Bounds on ground-state correlations in the attractive Hubbard model on the checkerboard lattice at n = 1

Spin-½ electrons move on an infinite two-dimensional lattice with sites A and B in each cell. Each cell's bonds, with the far end's cell offset in brackets, are of two types:
  α (sides): A–B, A–B(1,0), B–A(0,1), A–B(1,−1), with t = 1
  β (diagonals): A–A(1,0), B–B(0,1), with t = 0.5
Each site has six bonds.

  H = −Σ_bonds t T_ij + Σ_sites U d_i,

with T_ij = Σ_σ (c†_iσ c_jσ + h.c.), n_i = n_i↑ + n_i↓ and d_i = n_i↑ n_i↓. Here U = −6. There is n = 1 electron per site, and e is the ground-state energy per site. What can be proved about ⟨d(A00)⟩ and ⟨S(A00)·S(B00)⟩, with S_i the spin at i, and about other local means, in any ground state averaged over the translations and point symmetries of H? Sites are named by position, so B10 is site B of cell (1,0).

Bounds and proved ranges are rounded outwards (lower ends down, upper ends up), and a tiny safety margin can shift even round values. Percentages and ratios come from the printed numbers.

Averaging also over spin rotations changes none of the means bounded here. The state's expectation values (moments) have the given density, and obey four more kinds of constraint. Minimizing and maximizing a mean over all symmetric moments that do so is a semidefinite program, whose dual certifies the range.

Positivity: ⟨O†O⟩ ≥ 0 for every O on one bond, and for all linear combinations of the following. Operators are taken from windows: those of radius 0 and 1, counted in bonds, around the sites A01 B01 B10 A11 B11 hold 5 and 18 sites. The largest supplies c_i; b_i. That of radius 0 supplies S_i; {n_i, n_i²}; c_i c_i; c†_i c_j; c_i c_j; ñ_i c_j; S_i c_j; c†_i c_j c_j; S_i S_j; S_i c_l. Here a pair i, j is a bond; l is two bonds from i; ñ_i = n_i − 1; b_iσ = (2n_i,−σ − 1)c_iσ. Adjoints and all spin components are included. Positivity is also imposed for all O on the sites A01 B10 A11 B11. These involve 845 moments and give e ≥ −3.878.

Energy: a ground state lies below every trial state. Uncorrelated sites, filled at random so as to minimize just the on-site terms, have energy −3. A BCS state (on-site pair amplitudes up to 0.40) gives e ≤ −3.660. Separate strips holding 7/9 of the bonds, in matrix-product states of bond dimension 120, give e ≤ −3.612. So the moments' energy is held below −3.660.

Stationarity: ⟨[H, O]⟩ = 0 for every number-conserving O. A search among O of low degree gave nine independent equations with no new moments, raising the bound to −3.877. Examples follow. We write P_ij = c†_i↑ c†_i↓ c_j↓ c_j↑ + h.c., X_ij = Σ_σ (c†_iσ c_jσ + h.c.) n_i,−σ, Y_ij = Σ_σ (c†_iσ c_jσ + h.c.)(n_i,−σ − n_j,−σ)², S_ij = ½ c†_i σ c_j + h.c. (σ being the Pauli matrices) and R_kij = c†_k↑ c†_k↓ (c_i↓ c_j↑ + c_j↓ c_i↑) + h.c.
O = Σ_σ n_i,−σ c†_iσ c_jσ − h.c., with i = B10, j = A10, gives after merging equivalent terms
  4⟨d(A10)⟩ − ⟨n(A10) n(B10)⟩ + 4⟨S(A10)·S(B10)⟩ + 2⟨P(A10,B10)⟩ + 0.5⟨X(A10,B10)⟩ − 3⟨Y(A10,B10)⟩ + ⟨X(A10,A11)⟩ + 0.5⟨X(A10,B11)⟩ + ⟨X(B10,B11)⟩ + ⟨X(A01,A10)⟩ − 0.5⟨n(B10) T(A10,A11)⟩ + 2⟨S(B10)·S(A10,A11)⟩ + ⟨R(B10,A10,A11)⟩ − 0.25⟨n(B10) T(A10,B11)⟩ + ⟨S(B10)·S(A10,B11)⟩ + 0.5⟨R(B10,A10,B11)⟩ − 0.25⟨n(A00) T(A10,B10)⟩ − 0.5⟨n(B10) T(A00,A10)⟩ + ⟨S(A00)·S(A10,B10)⟩ + 2⟨S(B10)·S(A00,A10)⟩ + 0.5⟨R(A00,A10,B10)⟩ + ⟨R(B10,A00,A10)⟩ − 0.5⟨n(B10) T(A01,A10)⟩ + 2⟨S(B10)·S(A01,A10)⟩ + ⟨R(B10,A01,A10)⟩ = 0.
Without stationarity, the moments found at the lowest and highest ⟨d(A00)⟩ make it −1.18 and 1.48.
O = Σ_σ n_i,−σ c†_iσ c_jσ − h.c., with i = A20, j = A10, gives after merging equivalent terms
  2⟨d(A10)⟩ − 0.5⟨n(A10) n(A20)⟩ + 2⟨S(A10)·S(A20)⟩ + ⟨P(A10,A20)⟩ − 3⟨Y(A10,A20)⟩ + 2⟨X(A10,B20)⟩ + 2⟨X(A20,B10)⟩ + 0.5⟨X(A00,A20)⟩ − ⟨n(A10) T(A20,B20)⟩ + 4⟨S(A10)·S(A20,B20)⟩ + 2⟨R(A10,A20,B20)⟩ − 0.25⟨n(A20) T(A10,A30)⟩ + ⟨S(A20)·S(A10,A30)⟩ + 0.5⟨R(A20,A10,A30)⟩ − ⟨n(A20) T(A10,B30)⟩ + 4⟨S(A20)·S(A10,B30)⟩ + 2⟨R(A20,A10,B30)⟩ = 0.
Without stationarity, the moments found at the lowest and highest ⟨d(A00)⟩ make it −0.55 and 0.43.

Stability: the state is a ground state of H − μN for some chemical potential μ, so ⟨O†[H − μN, O]⟩ ≥ 0. This is imposed for linear combinations of one-site operators from the window of radius 0. Since μ is unknown, they have to conserve N. For Hermitian O it is the sum rule ⟨[O, [H, O]]⟩ ≥ 0:
  O = d(A00) gives 4⟨X(A00,B00)⟩ + ⟨X(A00,A10)⟩ ≥ 0;
  O = n(A00) gives 4⟨T(A00,B00)⟩ + ⟨T(A00,A10)⟩ ≥ 0.

The table has the proved ranges as constraints are added, and then as some are weakened again.
constraints | ⟨d(A00)⟩ | ⟨S(A00)·S(B00)⟩ | seconds
single bonds and energy | 0.061 to 0.498 | −0.658 to 0.084 | 0.1
positivity and energy | 0.317 to 0.475 | −0.084 to 0.003 | 8
+ stationarity | 0.330 to 0.453 | −0.075 to 0.000 | 7
+ stability | 0.330 to 0.453 | −0.075 to 0.000 | 7
no energy ceiling | 0.000 to 0.501 | −0.338 to 0.250 | 5
no energy ceiling and no stability | 0.000 to 0.501 | −0.366 to 0.250 | 6
For ⟨d(A00)⟩, stationarity narrows the range by 22%. With no ceiling it is 4.1 times as wide. For ⟨S(A00)·S(B00)⟩, stationarity narrows the range by 14%. With no ceiling it is 7.8 times as wide.

With all constraints, the proved ranges are these, beside uncertified values.
mean | bonds apart | proved range | best trial state
⟨d(A00)⟩ | 0 | 0.330 to 0.453 | 0.413
⟨T(A00,B00)⟩ | 1 | 0.363 to 0.790 | 0.525
⟨T(A00,A10)⟩ | 1 | −0.176 to 0.725 | 0.268
⟨T(B00,A10)⟩ | 2 | −0.433 to 0.191 | −0.063
⟨T(B00,B10)⟩ | 2 | −0.591 to 0.399 | −0.081
⟨T(B01,B10)⟩ | 2 | −0.530 to 0.402 | −0.050
⟨S(A00)·S(B00)⟩ | 1 | −0.075 to 0.000 | −0.026
⟨S(A00)·S(A10)⟩ | 1 | −0.096 to 0.034 | −0.009
⟨S(B01)·S(B10)⟩ | 2 | −0.096 to 0.048 | −0.0004
⟨S(B00)·S(A10)⟩ | 2 | −0.099 to 0.050 | −0.0004
⟨n(A00) n(B00)⟩ | 1 | 0.206 to 1.432 | 0.966
⟨n(A00) n(A10)⟩ | 1 | 0.251 to 1.779 | 0.994
⟨n(B00) n(B10)⟩ | 2 | 0.170 to 1.860 | 1.001
⟨n(B00) n(A10)⟩ | 2 | 0.140 to 1.840 | 0.999
⟨n(B01) n(B10)⟩ | 2 | 0.166 to 1.860 | 1.000
⟨P(A00,A10)⟩ | 1 | −0.542 to 0.746 | 0.335

The sign of the spin correlation is left open for ⟨S(A00)·S(B00)⟩, ⟨S(A00)·S(A10)⟩, ⟨S(B01)·S(B10)⟩ and ⟨S(B00)·S(A10)⟩. The energy itself is known to 33% of the 0.660 gained over the uncorrelated sites: −3.877 ≤ e ≤ −3.660.